Bounds from closed walks for the mass-imbalanced Hubbard model on the NbO net at n = 1

Spin-½ electrons move on an infinite three-dimensional lattice with sites A, B and C in each cell. Each cell's bonds, with the far end's cell offset in brackets, are B–A(1,0,0), C–A(1,0,0), A–B(0,1,0), C–B(0,1,0), A–C(0,0,1), B–C(0,0,1). Each site has four bonds.

  H = Σ_bonds [−t↑ T↑_ij − t↓ T↓_ij] + Σ_sites U d_i,

with T↑_ij = c†_i↑ c_j↑ + h.c., T↓_ij = c†_i↓ c_j↓ + h.c., n_i = n_i↑ + n_i↓ and d_i = n_i↑ n_i↓. Here t↑ = 1, t↓ = 0.8 and U = 1. There is n = 1 electron per site, with any magnetization, and e is the ground-state energy per site. What do closed walks prove about e and ⟨d⟩?

Bounds are rounded outwards (lower ones down, upper ones up). Gaps come from the printed bounds.

The Langer–Mattis bound. The lattice is bipartite, so averaging over particle–hole conjugation makes every ⟨n_iσ⟩ = ½. Then b_iσ = (2n_i,−σ − 1)c_iσ has {b, b†} = 1 and ⟨{c, b†}⟩ = 0, so c and b obey Pauli's principle as two orbitals would. Since d = (c†b + b†c)/4 + n_σ/2, H is quadratic in them apart from U/4 per site, and a level ε of the spin-up hopping matrix gives the block [[ε, 5/36], [5/36, 0]] for spin up and 0.8 times that for spin down, with U shared in the ratio of the hoppings. Filling the negative levels gives
  e ≥ 0.25 − avg √(0.81ε² + 0.0625),
where avg is the mean over that matrix's spectrum. The Fermi sea of the mean hopping in a staggered magnetic field ±Δ has ⟨d_i⟩ = ¼ − m_i², m_i being its staggered shift of ⟨n_i↑⟩. With |U|m² ≥ 2Δm − Δ²/|U|,
  e ≤ 0.25 + Δ² − avg √(0.81ε² + Δ²).

At wave vector k the levels solve ε³ − (6 + 2 cos(k₁ + k₂) + 2 cos(k₁ + k₃) + 2 cos(k₂ + k₃))ε + 4 cos k₁ + 4 cos k₂ + 4 cos k₃ + 4 cos(k₁ + k₂ + k₃) = 0. Let w count the walks of j steps to each site. Then Σw², averaged over the start, is M_2j = avg ε^2j.
  From A (and likewise B and C), by j:
    1: 1 on B(−1,0,0), C(−1,0,0), C(0,0,1), B(0,1,0). Σw² = 4.
    2: 4 on A; 1 on A(−1,−1,0), C(−1,−1,0), A(−1,0,−1), B(−1,0,−1), C(−1,0,1), B(−1,1,0), B, C, B(0,1,1), C(0,1,1), A(1,0,1), A(1,1,0). Σw² = 28.
    3: 7 on 4 sites; 2 on 8 sites; 1 on 20 sites. Σw² = 248.
    4: 28 on A; 12 on 8 sites; 10 on 4 sites; 4 on A(0,−1,−1), A(0,1,1); 3 on 16 sites; 2 on 4 sites; 1 on 28 sites. Σw² = 2556.
    5: 62 on 4 sites; 30 on 8 sites; 18 on 16 sites; 13 on 4 sites; 4 on 32 sites; 2 on 24 sites; 1 on 20 sites. Σw² = 29064.
    6: 248 on A; 140 on 8 sites; 111 on 4 sites; 72 on A(0,−1,−1), A(0,1,1); 56 on 16 sites; 40 on 4 sites; 28 on 8 sites; 23 on 16 sites; 16 on 4 sites; 8 on 8 sites; 6 on 32 sites; 5 on 16 sites; 4 on A(0,−2,−2), A(0,2,2); 3 on 8 sites; 2 on 16 sites; 1 on 28 sites. Σw² = 352552.
So M_2 = 4, M_4 = 28, M_6 = 248, M_8 = 2556, M_10 = 29064 and M_12 = 352552.

In x = ε², the square root has negative even derivatives and positive odd ones. So Gauss's quadrature overestimates its mean, and Radau's, with an extra node at x = 0, underestimates it.
  One Gauss node, at M_2: e ≥ 0.25 − √(0.81 × 4 + 0.0625) ≥ −1.5673.
  One Radau node, at M_4/M_2 = 7 with weight M_2²/M_4 = 4/7, and Δ = 0.24: 0.25 + 0.0576 − (3/7) × 0.24 − (4/7)√(0.81 × 7 + 0.0576) gives e ≤ −1.1628.
More nodes are zeros of the orthogonal polynomials P_(j+1) = εP_j − a_j P_(j−1), with a_j = 4, 3, 13/3, 173/39, 7383/2249, ≈4.5949. Numbers marked ≈ are rounded from exact fractions, which the later steps use. Each sum is of weight × square root, and its bound is certified from unrounded values.
  Gauss, to M_6: 3x² − 34x + 52 = 0 at 1.82248 and 9.51085; 0.71678 × 1.24045 + 0.28322 × 2.78681 ≈ 1.67841, so e ≥ −1.4285.
  Radau, to M_8, Δ = 0.17: 13x² − 205x + 629 = 0 at 4.17213 and 11.59710; 0.27504 × 0.17000 + 0.59360 × 1.84617 + 0.13136 × 3.06962 ≈ 1.54587, so e ≤ −1.2669.
  Gauss, to M_10: 173x³ − 3296x² + 14807x − 9844 = 0 at 0.801954, 5.616135 and 12.633934; 0.455636 × 0.843850 + 0.462091 × 2.147456 + 0.082273 × 3.208736 ≈ 1.640801, so e ≥ −1.3909.
  Radau, to M_12, Δ = 0.14: 2461x³ − 58195x² + 388954x − 687167 = 0 at 2.80265, 7.42335 and 13.42089; 0.21899 × 0.14000 + 0.45723 × 1.51319 + 0.27125 × 2.45612 + 0.05253 × 3.30008 ≈ 1.56211, so e ≤ −1.2925.
Walks of 16 steps give −1.3767 ≤ e ≤ −1.3047, and of 24 steps give −1.3681 ≤ e ≤ −1.3153, and of 32 steps give −1.3656 ≤ e ≤ −1.3196, in <0.1 s. By Radau's rule the lower formula is at most −1.3628.

Anderson's bound instead spreads one cell of H − μN over equivalent terms of an operator h on the sites A000 B000 A001 C001 B011 A101, numbered from 1, and takes its lowest level over all particle numbers. Sites are named by position, so B100 is site B of cell (1,0,0). The best weights, at μ = 0.5, round to
  h = −3.6(T↓_14 + T↓_24 + T↓_46)/3 − 1.2 T↓_45 − 4.5(T↑_14 + T↑_24 + T↑_46)/3 − 1.5 T↑_45 + 3 d_4 − 1.5 n_4.
With 0, 1, 2, … electrons the lowest levels are about 0.00, −3.84, −6.202, −6.202, −6.202, −6.202, −6.202, −6.202, −6.202, −6.202, −6.202, −3.84, 0.00. The proved minimum gives e ≥ [−6.2019 + 0.5 × 3]/3 = −1.5673.
Below, U varies, and the best bounds' gap is relative to |upper bound|.
U | Langer–Mattis | cluster | upper bound | gap
0.25 | −1.5223 | −1.7386 | −1.5033 | 1.3%
0.5 | −1.4664 | −1.6794 | −1.4419 | 1.7%
1 | −1.3656 | −1.5673 | −1.3196 | 3.5%
2 | −1.1972 | −1.3682 | −1.0819 | 11%
4 | −0.9464 | −1.0592 | −0.7117 | 33%
The cluster is better in no row. At large U the two formulas tend to −6.48/|U| and −3.24/|U|.

Thus, at U = 1, −1.3656 ≤ e ≤ −1.3196. The lower bound comes from walks of 32 steps, by a separate certificate that is not shown. Since e is concave in U with slope ⟨d⟩, the chord to U = 4 gives ⟨d⟩ ≥ (−0.9464 + 1.3196)/3 ≥ 0.124, and that to U = 0 gives ⟨d⟩ ≤ (−1.3196 + 1.5826)/1 ≤ 0.263, no better than the obvious ¼. The bound −1.5826 at U = 0 is from the same Gauss rule. Uncertified, the 32-step lower bound's slope is 0.189, and a mean-field state with about the energy of the upper bound has 0.250.